Sums of squares for the antiferromagnetic Ising chain in a tilted field

Each site n ∈ ℤ has a spin ½, with Pauli matrices Xₙ, Yₙ, Zₙ, and

H = Σₙ [XₙXₙ₊₁ − 1.5 Zₙ − Xₙ].

Bound the ground-state energy per site, e, by writing H as a constant plus squares.

Bounds are rounded outwards (lower ones down, upper ones up), but values after ≈ are rounded to the nearest. Gaps come from the printed numbers.

Term by term, e ≥ −3.5. Anticommuting terms do better: (X₁X₂ − 1.5Z₁)² = 3.25, which leaves −X₁, so e ≥ −√3.25 − 1 ≥ −2.803.

A square A†A has a nonnegative mean, and a Pauli string's lies in [−1, 1]. Write ≃ for equality once summed over translates.
A = 4 − 6X₁ − 11X₂ − 9iY₂ has A†A = 254 − 48X₁ − 88X₂ − 198Z₂ + 132X₁X₂ ≃ 254 − 136X₁ − 198Z₁ + 132X₁X₂.
The summand of H is then ≃ (1/136) A†A − 127/68 − (3/68) Z₁ + (1/34) X₁X₂, so e ≥ −127/68 − 3/68 − 1/34 = −33/17 ≈ −1.9412.

A better choice:
B = 6 − X₂ − 3X₃ − 3Z₃ + 7X₂X₃ + 5iY₂X₃ + X₁Z₂X₃ has B†B = 130 − 54X₂ − 70Z₂ − 50X₃ − 36Z₃ + 10X₁X₂ − 6X₁Z₂ + 90X₂X₃ + 6X₂Z₃ + 30Y₂Y₃ + 10Z₂X₃ + 12X₁Z₂X₃ ≃ 130 − 104X₁ − 106Z₁ + 100X₁X₂ + 30Y₁Y₂ + 10Z₁X₂ + 12X₁Z₂X₃.
C = 9 − 3X₂ − 8Z₂ − 3Y₁Y₂ − 3iY₂X₃ − X₂X₄ − X₁Z₂X₃ has C†C = 174 − 54X₂ − 144Z₂ + 6X₄ + 6X₁X₂ − 54Y₁Y₂ + 48X₂X₃ − 18Z₂X₃ + 16X₁X₃ − 18X₂X₄ − 18X₁Z₂X₃ + 6Z₁X₂X₃ − 6Z₂X₃X₄ ≃ 174 − 48X₁ − 144Z₁ + 54X₁X₂ − 54Y₁Y₂ − 18Z₁X₂ − 2X₁X₃ − 18X₁Z₂X₃.
The summand of H is then ≃ 0.0077 B†B + 0.00425 C†C − 1.7405 + 0.0048 X₁ − 0.0718 Z₁ + 0.0005 X₁X₂ − 0.0015 Y₁Y₂ − 0.0005 Z₁X₂ + 0.0085 X₁X₃ − 0.0159 X₁Z₂X₃, so e ≥ −1.844, after subtracting the sizes of the leftover strings.

A better choice:
D = 1 − iY₁ − 3X₂ − 11X₃ − 10iY₃ + 3Z₃ − 4X₄ has D†D = 257 − 6X₂ − 82X₃ − 214Z₃ − 8X₄ + 66X₂X₃ − 18X₂Z₃ + 88X₃X₄ − 24Z₃X₄ + 20Y₁Y₃ + 24X₂X₄ ≃ 257 − 96X₁ − 214Z₁ + 154X₁X₂ − 18X₁Z₂ − 24Z₁X₂ + 24X₁X₃ + 20Y₁Y₃.
E = 1 − 8X₁ − 6iY₁ − X₂ + 7X₃ + 6iY₃ + 2X₁X₂ has E†E = 191 − 20X₁ − 96Z₁ − 34X₂ + 14X₃ − 84Z₃ + 20X₁X₂ + 24Z₁X₂ − 14X₂X₃ − 112X₁X₃ − 72Y₁Y₃ + 28X₁X₂X₃ ≃ 191 − 40X₁ − 180Z₁ + 6X₁X₂ + 24Z₁X₂ − 112X₁X₃ − 72Y₁Y₃ + 28X₁X₂X₃.
F = 5 − 4X₁ − 12X₂ − 10iY₂ − 4X₃ − iY₄ + X₁X₂ + X₂X₃ has F†F = 304 − 64X₁ − 136X₂ − 240Z₂ − 64X₃ + 106X₁X₂ + 20X₁Z₂ + 106X₂X₃ + 20Z₂X₃ + 34X₁X₃ + 20Y₂Y₄ − 16X₁X₂X₃ ≃ 304 − 264X₁ − 240Z₁ + 212X₁X₂ + 20X₁Z₂ + 20Z₁X₂ + 34X₁X₃ + 20Y₁Y₃ − 16X₁X₂X₃.
The summand of H is then ≃ 0.00304 D†D + 0.0014 E†E + 0.00247 F†F − 1.79956 − 0.00008 X₁ − 0.00464 Z₁ − 0.0002 X₁X₂ + 0.00532 X₁Z₂ − 0.01004 Z₁X₂ − 0.00014 X₁X₃ − 0.0094 Y₁Y₃ + 0.00032 X₁X₂X₃, so e ≥ −1.8297, after subtracting the sizes of the leftover strings.

Matrix-product states of bond dimension χ give e ≤ −1.77875 (χ = 2) and −1.77883 (χ = 4 to 32). From its unrounded means, the best has ⟨D†D⟩ = 2.58, ⟨E†E⟩ = 8.5 and ⟨F†F⟩ = 2.45. With their weights these contribute 0.0078 + 0.0119 + 0.0061 = 0.0258 to its excess of about 0.0509 over −1.8297, and the leftover strings the rest. The best product state found has −1.66209, which puts the correlation energy at about 0.11674. Gaps to −1.77883 below are fractions of that.

A semidefinite program finds the best squares built from all strings, of limited length, in a window of sites, with leftover terms of H bounded by their size:

most factors | most sites spanned | window | strings | e ≥ | gap | time
1 | 1 | 4 | 13 | −1.820 | 35% | 0.02 s
1 | 1 | 12 | 37 | −1.805 | 22% | 0.04 s
2 | 2 | 4 | 40 | −1.790 | 9.6% | 0.04 s
2 | 2 | 10 | 112 | −1.77921 | 0.33% | 0.4 s
2 | 3 | 6 | 100 | −1.7808 | 1.7% | 0.3 s
3 | 3 | 4 | 112 | −1.790 | 9.6% | 0.2 s
3 | 3 | 6 | 208 | −1.7808 | 1.7% | 3 s
2 | 3 | 10 | 184 | −1.77895 | 0.10% | 3 s

So −1.77895 ≤ e ≤ −1.77883. The lower bound comes from the row (2, 3, 10), by a separate certificate that is not printed. The row (2, 2, 10) falls from −1.77921 to −1.7809 when the squares may not use Yₙ anywhere, −1.7808 without Xₙ, −1.77934 without XₙZₙ₊₁, −1.77934 without ZₙXₙ₊₁, −1.77930 without XₙYₙ₊₁, −1.77930 without YₙXₙ₊₁, −1.77927 without Zₙ and −1.77926 without XₙXₙ₊₁. Other strings, which it uses no more than these, were not tested.

uncertified mean | best row's optimum | trial state
XₙXₙ₊₁ | −0.239 | −0.238
Zₙ | 0.881 | 0.882
Xₙ | 0.218 | 0.219
XₙZₙ₊₁ | 0.277 | 0.277
ZₙXₙ₊₁ | 0.277 | 0.277
XₙXₙ₊₂ | 0.176 | 0.174
YₙYₙ₊₂ | −0.034 | −0.034
XₙXₙ₊₁Xₙ₊₂ | −0.117 | −0.117